Bounding an observable with 2-RDM conditions: 8 electrons in 7 orbitals of isodiazene with the three bonds at N1 each 16° out of plane

Isodiazene (H₂N₂, SMILES [NH2+]=[N-], with its heavy atoms numbered from the left), with the three bonds at N1 each 16° out of plane. Its heavy atoms lie in the xy plane. Bond lengths in Å: N1–N2 1.19; N1–H3, N1–H4 1.06. We keep 8 electrons in 7 atom-centred combinations of RHF/cc-pVDZ orbitals, and freeze the other 8. They are 1 = sp(N1→H3), 2 = s(H3), 3 = sp(N1→H4), 4 = s(H4), 5 = sp(N1), 6 = p(N2), 7 = pz(N2).

H = Σ h_pq E_pq + ½ Σ (pq|rs)(E_pq E_rs − δ_qr E_ps), where E_pq = a_p†a_q + b_p†b_q, and a and b annihilate up and down electrons. Our bounds are for this finite model, defined by these rounded integrals, with h_pq = h_qp, (pq|rs) = (qp|rs) = (rs|pq) and all others zero. Repulsion integrals under 8 were replaced by their mean field. All energies are in millihartree.
h11 = −4351, h22 = −2903, h33 = −4351, h44 = −2903, h55 = −4036, h66 = −3219, h77 = −3189, h12 = −368, h13 = −82, h14 = −92, h15 = −45, h16 = −59, h17 = −84, h23 = −92, h24 = −49, h25 = −49, h26 = 4, h27 = 21, h34 = −368, h35 = −45, h36 = −59, h37 = 84, h45 = −49, h46 = 4, h47 = −21, h56 = 118
(11|11) = 939, (11|22) = 516, (11|33) = 754, (11|44) = 395, (11|55) = 696, (11|66) = 372, (11|77) = 370, (22|22) = 777, (22|33) = 395, (22|44) = 276, (22|55) = 389, (22|66) = 257, (22|77) = 258, (33|33) = 939, (33|44) = 516, (33|55) = 696, (33|66) = 372, (33|77) = 370, (44|44) = 777, (44|55) = 389, (44|66) = 257, (44|77) = 258, (55|55) = 746, (55|66) = 370, (55|77) = 360, (66|66) = 750, (66|77) = 648, (77|77) = 697
(12|12) = 18, (13|13) = 71, (15|15) = 64, (34|34) = 18, (35|35) = 64, (67|67) = 37
(11|13) = 25, (11|14) = 18, (11|15) = 23, (11|16) = −10, (11|17) = −24, (11|23) = 9, (11|34) = −24, (11|35) = −11, (11|37) = 8, (11|56) = 14, (22|12) = 36, (22|13) = 21, (22|14) = 11, (22|15) = 18, (22|17) = −9, (22|23) = −11, (22|24) = −10, (22|25) = −18, (22|35) = −10, (33|12) = −24, (33|13) = 25, (33|14) = 9, (33|15) = −11, (33|17) = −8, (33|23) = 18, (33|35) = 23, (33|36) = −10, (33|37) = 24, (33|56) = 14, (44|13) = 21, (44|14) = −11, (44|15) = −10, (44|23) = 11, (44|24) = −10, (44|34) = 36, (44|35) = 18, (44|37) = 9, (44|45) = −18, (55|12) = −16, (55|13) = −9, (55|14) = 13, (55|15) = 29, (55|17) = −11, (55|23) = 13, (55|25) = 11, (55|34) = −16, (55|35) = 29, (55|37) = 11, (55|45) = 11, (55|56) = 15, (66|13) = −18, (66|15) = −21, (66|35) = −21, (77|13) = −24, (77|15) = −16, (77|35) = −16
(15|35) = 11

We want two-sided bounds on A = q4q6, a charge correlation of s(H4) and p(N2), in the lowest singlet. Which conditions matter for it? The variational 2-RDM (two-electron reduced density matrix) lower bound, or bootstrap, is a semidefinite program. Its unknowns are the one- and two-body moments (expectation values), and it minimizes ⟨H⟩ under conditions that the true state meets. The moments that it finds, the minimizer, need not be those of any state. They can be taken real, and averaged over spin rotations. We start with the sum rules ⟨N⟩ = 8, ⟨E_pq N⟩ = 8⟨E_pq⟩ and ⟨S²⟩ = 0, and with ⟨O†O⟩ ≥ 0 for every O that removes two electrons (the P condition), adds two (Q) or moves one (G). To bound A, we minimize ⟨A⟩ or ⟨−A⟩ instead, with the ceiling ⟨H⟩ ≤ −18185.14, which is just above the energy of the trial state. At each step we try further conditions, going on to larger ones, up to a limit, if none gains much. We shortlist them by their results, and from that list keep the cheapest that narrows the range at least three quarters as much as the best. Tables also give the gain in the energy bound.

For orbital 1, say, α1 = a1†a1, β1 = b1†b1, α1′ = 1 − α1, n1 = E11, m1 = 2 − n1, q1 = n1 − 1, S1 is its spin, and z1 and s1 project on zero and single occupation. A configuration lists the number of electrons in each orbital. We compare with a trial state, here the lowest singlet eigenvector, at −18185.148. Its main configurations, with their weights rounded down, are 1111202 13.8%, 1111112 11.3%, 1120202 7.4%, 2011202 7.4%, 1120112 7.2%, 2011112 7.2%. Numbers are computed in floating point unless they are called proved. Proved bounds are rounded outwards. Unproved energies and gains can be off by 1 in their last digit, as we round them so that they add up. Working uses the printed numbers, an expectation value given without working uses the unrounded moments, and a 0 may be a small number rounded.

The trial state has ⟨A⟩ = 0.0631. Adding λA to H, made Hermitian, would change its energy by λ⟨A⟩ − ½χλ² to second order, with χ = 0.375 per hartree. So actual states with a small extra energy g can shift ⟨A⟩ by about √(2χg). P, Q and G bound the energy by −18197.864, which is g = 12.724 below the ceiling, and that suggests a range of ±0.0977. Diagonalizing H + λA for all λ shows that actual singlet states within that g shift it by −0.0964 and +0.1015 at most.

Step 1. The range is −0.0416 to 0.1731, a width of 0.2147. We always look at the end that is further from the trial state's value. Here that is the upper end, the minimizer of ⟨−A⟩. We show a few of the moments, rounded, in units of 10⁻³. We mostly pick ones that differ a lot from the trial state's, or that A or a test below depends on.
moment | meaning | trial state | minimizer
q3 | excess electrons in sp(N1→H4) | 239 | 311
q4 | excess electrons in s(H4) | −178 | −262
q3q4 | excess electrons in sp(N1→H4) times excess electrons in s(H4) | −385 | −407
q4q5 | excess electrons in s(H4) times excess electrons in sp(N1) | −81 | −183
q4q6 | excess electrons in s(H4) times excess electrons in p(N2) | 63 | 173
E17 | an electron from pz(N2) to sp(N1→H3) | 236 | 239
E21 | an electron from sp(N1→H3) to s(H3) | 899 | 898
Against the trial state, the minimizer changes the terms of H that move no electrons by −29.38. Among the others, it saves most on moving an electron from sp(N1→H3) to s(H3) (−3.68), then an electron from pz(N2) to sp(N1→H3) (−1.45), then an electron from sp(N1→H3) to sp(N1→H4) (−1.17).

In the first two steps we search separately for broken equations ⟨[H, E_pq]⟩ = 0, and may reserve a numbered test for one of them, even if other kinds of test promise more. To find the other numbered tests, we scan thousands of simple inequalities at the minimizer, and pick a few that it breaks, favouring short ones with a large estimated gain.

(1) An eigenstate's energy doesn't change to first order when sp(N1→H4) is rotated into s(H4), so ⟨[H, E43]⟩ = 0. We write out the commutator's largest terms, with the moments as plain numbers, and add the others last.
⟨[H, E43]⟩ = ⟨−307 E43q5 − 390 q3 + 387 E43m3 + 390 q4 − 359 E43q1 + 225 E43n4 − 63 E43 + …⟩ = −307(0.4768) − 390(0.3112) + 387(0.2701) + 390(−0.2623) − 359(0.2036) + 225(0.2867) − 63(0.8769) + 224.94 ≈ −104.4, which is impossible.

Erdahl's T1 condition is ⟨O†O + OO†⟩ ≥ 0 for any sum O of products of three annihilators. The three-body terms cancel.
(2) This tests the amplitude for moving an electron from pz(N2) to p(N2) with the T1 operators u = a3a4a7 and v = a3a4a6, writing (u,v) for ⟨u†v + vu†⟩.
(u,u) = ⟨α3α4α7 + α3′α4′α7′⟩ = ⟨¼ + ¼ q3 + ¼ q4 + ¼ q3q4 − ¼ q3m7 − ¼ q4m7 + ⅓ S3·S4 + ⅓ S3·S7 + ⅓ S4·S7⟩ = 250 + ¼(311) + ¼(−262) + ¼(−407) − ¼(60) − ¼(13) + ⅓(−373) + ⅓(−21) + ⅓(−27) ≈ 1.9
(v,v) = ⟨α3α4α6 + α3′α4′α6′⟩ = ⟨¼ + ¼ q3q4 + ¼ q3q6 + ¼ q4q6 + ⅓ S3·S4 + ⅓ S3·S6 + ⅓ S4·S6⟩ = 250 + ¼(−407) + ¼(−171) + ¼(173) + ⅓(−373) + ⅓(−34) + ⅓(9) ≈ 16.1
(u,v) = ⟨−a6†a7 + a6†a7α3 + a6†a7α4⟩ = ⟨−⅙ E67 + ⅙ E67q3 + ⅙ E67q4 − ⅙ E37E63 − ⅙ E47E64⟩ = −⅙(11) + ⅙(20) + ⅙(−6) − ⅙(−72) − ⅙(29) ≈ 7.7
For O = 2u − v, (O,O) = 4(1.9) + 16.1 − 4(7.7) = −7.1, which is impossible. The trial state gives 4.9.

T2 is like T1, but for products of a creator followed by two annihilators.
(3) This tests the amplitude for moving an electron from pz(N2) to s(H4) with the T2 operators u = b6†a3a4, v = b6†a3a7 and w = b6†a3a6.
(u,u) = ⟨α3α4β6′ + α3′α4′β6⟩ = ⟨¼ + ¼ q3q4 − ¼ q3q6 − ¼ q4q6 + ⅓ S3·S4 + ⅓ S3·S6 + ⅓ S4·S6⟩ = 250 + ¼(−407) − ¼(−171) − ¼(173) + ⅓(−373) + ⅓(−34) + ⅓(9) ≈ 15.1
(v,v) = ⟨α3β6′α7 + α3′β6α7′⟩ = ⟨¼ + ¼ q3 − ¼ q6 − ¼ q3q6 − ¼ q3m7 + ¼ q6m7 + ⅓ S3·S6 + ⅓ S3·S7 + ⅓ S6·S7⟩ = 250 + ¼(311) − ¼(−469) − ¼(−171) − ¼(60) + ¼(9) + ⅓(−34) + ⅓(−21) + ⅓(9) ≈ 460
(w,w) = ⟨α3α6β6′ + α3′α6′β6⟩ = ⟨½ s6 + ⅔ S3·S6⟩ = ½(457) + ⅔(−34) ≈ 206
(u,v) = ⟨a4†a7α3 − a4†a7β6⟩ = ⟨−⅙ E47 + ⅙ E47q3 − ⅓ E47q6 − ⅙ E37E43 − ⅙ E67E46⟩ = −⅙(248) + ⅙(176) − ⅓(−75) − ⅙(−347) − ⅙(−68) ≈ 82
(u,w) = ⟨a6†a4α3 − a6†a4β6⟩ = ⟨⅙ E64 − ½ E64n6 + ⅙ E64q3 − ⅙ E34E63⟩ = ⅙(56) − ½(8) + ⅙(−49) − ⅙(113) ≈ −21.7
(v,w) = ⟨a6†a7α3 − a6†a7β6⟩ = ⟨⅙ E67 − ½ E67n6 + ⅙ E67q3 − ⅙ E37E63⟩ = ⅙(11) − ½(3) + ⅙(20) − ⅙(−72) ≈ 15.7
For O = 17u − 3v + 2w, (O,O) = 289(15.1) + 9(460) + 4(206) − 102(82) + 68(−21.7) − 12(15.7) ≈ −700, which is impossible. The trial state gives 1069.

Braces limit O to some orbitals. Three sets in braces give the orbitals for each of O's three factors. Doublet or quartet limits O to that spin. We can ask that a few orbitals have a positive reduced density matrix, with only the electron numbers and spins that the other orbitals can complete. Its higher moments are new unknowns, shared with any other condition on those orbitals. The Brillouin conditions are ⟨[H, E_pq]⟩ = 0, which holds in any eigenstate.
A condition's cost is its number of Lagrange multipliers: one for an equation or inequality, and r(r + 1)/2 for each spin block with r rows, which makes 3724 for P, Q and G.
To search for good orbitals for a type of condition, we estimate the gains of many choices for the end that we look at, solve with up to three of the most promising, and list the best for that end. Other candidates may just take the orbitals of a numbered test. In all we solve with 12 conditions, and list 8.
condition | cost | energy gain | least ⟨A⟩ | greatest ⟨A⟩ | width
(2) alone | 1 | 0.036 | −0.0416 | 0.1727 | 0.2143
(1) alone | 1 | 0.000 | −0.0298 | 0.1499 | 0.1797
(3) with any coefficients | 6 | 0.129 | −0.0416 | 0.1719 | 0.2135
Brillouin conditions | 21 | 0.000 | −0.0224 | 0.1400 | 0.1624
T2 on {6}†{3}{4,6,7} | 27 | 0.129 | −0.0416 | 0.1719 | 0.2135
T2 on {1,2} | 39 | 0.000 | −0.0416 | 0.1731 | 0.2147
quartet T1 on {1,2,3,4,7} | 55 | 0.601 | −0.0386 | 0.1709 | 0.2095
density matrices of {1,2,3} and {1,2,4} | 210 | 0.000 | −0.0416 | 0.1731 | 0.2147
The Brillouin conditions close 0% of the energy gap, but 24% of the range. We keep the Brillouin conditions.

Step 2. We look at the lower end, the minimizer of ⟨A⟩.
moment | meaning | trial state | minimizer
m7 | holes in pz(N2) | 168 | 260
q4m7 | excess electrons in s(H4) times holes in pz(N2) | 5 | −53
q4q6 | excess electrons in s(H4) times excess electrons in p(N2) | 63 | −22
S5·S7 | spin correlation of sp(N1) and pz(N2) | −3 | −31
E17 | an electron from pz(N2) to sp(N1→H3) | 236 | 252

(4) This tests the amplitude for moving an electron from sp(N1→H4) to sp(N1) with the T2 operators u = b7†a3a4, v = b7†a4a5 and w = b7†a3a7.
(u,u) = ⟨α3α4β7′ + α3′α4′β7⟩ = ⟨¼ − ¼ q3 − ¼ q4 + ¼ q3q4 + ¼ q3m7 + ¼ q4m7 + ⅓ S3·S4 + ⅓ S3·S7 + ⅓ S4·S7⟩ = 5
(v,v) = ⟨α4α5β7′ + α4′α5′β7⟩ = ⟨¼ − ¼ q4 − ¼ q5 + ¼ q4q5 + ¼ q4m7 + ¼ q5m7 + ⅓ S4·S5 + ⅓ S4·S7 + ⅓ S5·S7⟩ = 142
(w,w) = ⟨α3α7β7′ + α3′α7′β7⟩ = ⟨½ m7 − z7 + ⅔ S3·S7⟩ = 88
(u,v) = ⟨a5†a3 − a5†a3α4 − a5†a3β7′⟩ = ⟨⅓ E53 − ⅙ E53q4 − ⅓ E53m7 + ⅙ E43E54 + ⅙ E57E73⟩ = 35
(u,w) = ⟨−a4†a7 + a4†a7α3 + a4†a7β7′⟩ = ⟨−⅓ E47 + ½ E47m7 + ⅙ E47q3 − ⅙ E37E43⟩ = 8
(v,w) = ⟨a4†a5†a7a3⟩ = ⟨⅙ E43E57 − ⅙ E53E47⟩ = −3
For O = 8u − 2v − w, (O,O) = 64(5) + 4(142) + 88 − 32(35) − 16(8) + 4(−3) = −284, which is impossible. The trial state gives 108.

T2′ extends T2 by letting each of its two squares add its own single annihilators, on any of the same orbitals, to O. A triangle inequality says that the probabilities of an occupation pattern on three spin orbitals and of its opposite have a nonnegative sum.
We solve with 32 conditions, and list 10. From a long list like this one we also drop some at random, but never the best of all for that end.
condition | cost | energy gain | least ⟨A⟩ | greatest ⟨A⟩ | width
(4) alone | 1 | 0.000 | −0.0212 | 0.1400 | 0.1612
(4) with any coefficients | 6 | 0.000 | −0.0212 | 0.1400 | 0.1612
T1 on {1,2,5} | 37 | 0.024 | −0.0224 | 0.1396 | 0.1620
T2′ on {1,2,3} | 606 | 0.000 | −0.0224 | 0.1400 | 0.1624
all triangle inequalities | 728 | 0.000 | −0.0224 | 0.1400 | 0.1624
T1 on {1,2,5,6,7} | 875 | 1.421 | −0.0163 | 0.1348 | 0.1511
quartet T2 on {1,2,3,4,5,6,7}†{3,6,7}{4,6,7} | 903 | 1.457 | −0.0157 | 0.1346 | 0.1503
T2′ on {4,5,6,7}†{3,5}{4,6,7} | 2011 | 0.868 | −0.0166 | 0.1377 | 0.1543
quartet T2 on {5,6,7}†{1,3,4,5,6,7}{2,3,4,5,6,7} | 2016 | 3.252 | −0.0072 | 0.1276 | 0.1348
T1 on {2,4,5}{1,2,3,4}{2,4,6,7} | 2278 | 3.321 | −0.0060 | 0.1282 | 0.1342
We keep quartet T2 on {5,6,7}†{1,3,4,5,6,7}{2,3,4,5,6,7}.

Step 3. We look at the lower end, the minimizer of ⟨A⟩. The unit is now 10⁻⁴.
moment | meaning | trial state | minimizer
m7 | holes in pz(N2) | 1677 | 2279
q4q6 | excess electrons in s(H4) times excess electrons in p(N2) | 631 | −72
S5·S7 | spin correlation of sp(N1) and pz(N2) | −32 | −175
E17 | an electron from pz(N2) to sp(N1→H3) | 2355 | 2507
E37 | an electron from pz(N2) to sp(N1→H4) | −2355 | −2462

We solve with 27 conditions, and list 10.
condition | cost | energy gain | least ⟨A⟩ | greatest ⟨A⟩ | width
density matrix of {1,2,5} | 105 | 0.022 | −0.0072 | 0.1274 | 0.1346
quartet T2 on {3,4,6,7} | 300 | 0.073 | −0.0066 | 0.1276 | 0.1342
density matrices of {1,2,3}, {1,2,4}, {1,2,5} and {1,2,6} | 420 | 0.070 | −0.0072 | 0.1271 | 0.1343
T2 on {3,4,7}†{2}{1,2,4,6,7} | 456 | 0.004 | −0.0068 | 0.1276 | 0.1344
T1 on {3,4,5,6,7} | 875 | 0.604 | −0.0037 | 0.1260 | 0.1297
T2′ on {3,4,7}†{2,6}{1,4,7} | 1347 | 0.007 | −0.0066 | 0.1276 | 0.1342
density matrices of {1,2,6,7} and {3,4,5,7} | 1804 | 2.077 | 0.0048 | 0.1191 | 0.1143
T1 on {1,2,3,4,5,7} | 2695 | 2.441 | 0.0051 | 0.1181 | 0.1130
all of T1 | 6958 | 4.800 | 0.0191 | 0.1073 | 0.0882
quartet T2 on {1,2,3,4,5,6}†{1,3,4,5,6,7}{2,3,4,5,6,7} | 8001 | 4.141 | 0.0142 | 0.1105 | 0.0963
We keep all of T1.

Step 4. We look at the upper end, the minimizer of ⟨−A⟩.
moment | meaning | trial state | minimizer
m7 | holes in pz(N2) | 1677 | 1882
q4q6 | excess electrons in s(H4) times excess electrons in p(N2) | 631 | 1073
q6m7 | excess electrons in p(N2) times holes in pz(N2) | −189 | 17
E17 | an electron from pz(N2) to sp(N1→H3) | 2355 | 2385
E37 | an electron from pz(N2) to sp(N1→H4) | −2355 | −2409

The stability condition is ⟨[O†, [H, O]]⟩ ≥ 0 for every combination O of the E_pq, which keeps N and S and so can't lower the energy.
We solve with 26 conditions, and list 10.
condition | cost | energy gain | least ⟨A⟩ | greatest ⟨A⟩ | width
density matrices of {1,2,3} and {1,2,4} | 210 | 0.000 | 0.0191 | 0.1073 | 0.0882
T2 on {1,2,3} | 423 | 0.000 | 0.0191 | 0.1073 | 0.0882
T2 on {2,3,4,6,7}†{3}{4,5,7} | 585 | 0.000 | 0.0191 | 0.1073 | 0.0882
T1 on {1,2,3,4,5} | 875 | 0.000 | 0.0191 | 0.1073 | 0.0882
density matrix of {3,4,6,7} | 902 | 0.445 | 0.0204 | 0.1030 | 0.0826
stability condition | 1225 | 0.000 | 0.0191 | 0.1073 | 0.0882
density matrices of {1,5,6,7} and {3,4,6,7} | 1804 | 0.889 | 0.0212 | 0.0990 | 0.0778
T1 on {1,2,3,4,5,6} | 2695 | 0.000 | 0.0191 | 0.1073 | 0.0882
T2′ on {1,5,6,7} | 2928 | 0.026 | 0.0191 | 0.1069 | 0.0878
T2 on {2,3,4,5,6,7}†{3,5,6,7}{3,4,5,6,7} | 12270 | 0.484 | 0.0207 | 0.1043 | 0.0836
We keep the density matrices of {1,5,6,7} and {3,4,6,7}.

In one more step we solve with 19 conditions, but the one that we would keep narrows the range by only 6%. We stop without it.

For comparison, we add whole conditions to P, Q and G in place of ours.
condition | cost | energy gap | width | width with the Brillouin conditions too
all of T1 | 6958 | 4.817 | 0.1267 | 0.0907
all of T2′ | 74781 | 0.361 | 0.0337 | 0.0229

For the conditions that we kept, the Lagrange multipliers write A and −A as constants plus terms with nonnegative expectation values (sum-of-squares certificates, too long to print). Rounding them and the trial state, checking in exact arithmetic and rounding the result outwards proves 0.0211 ≤ ⟨A⟩ ≤ 0.0990.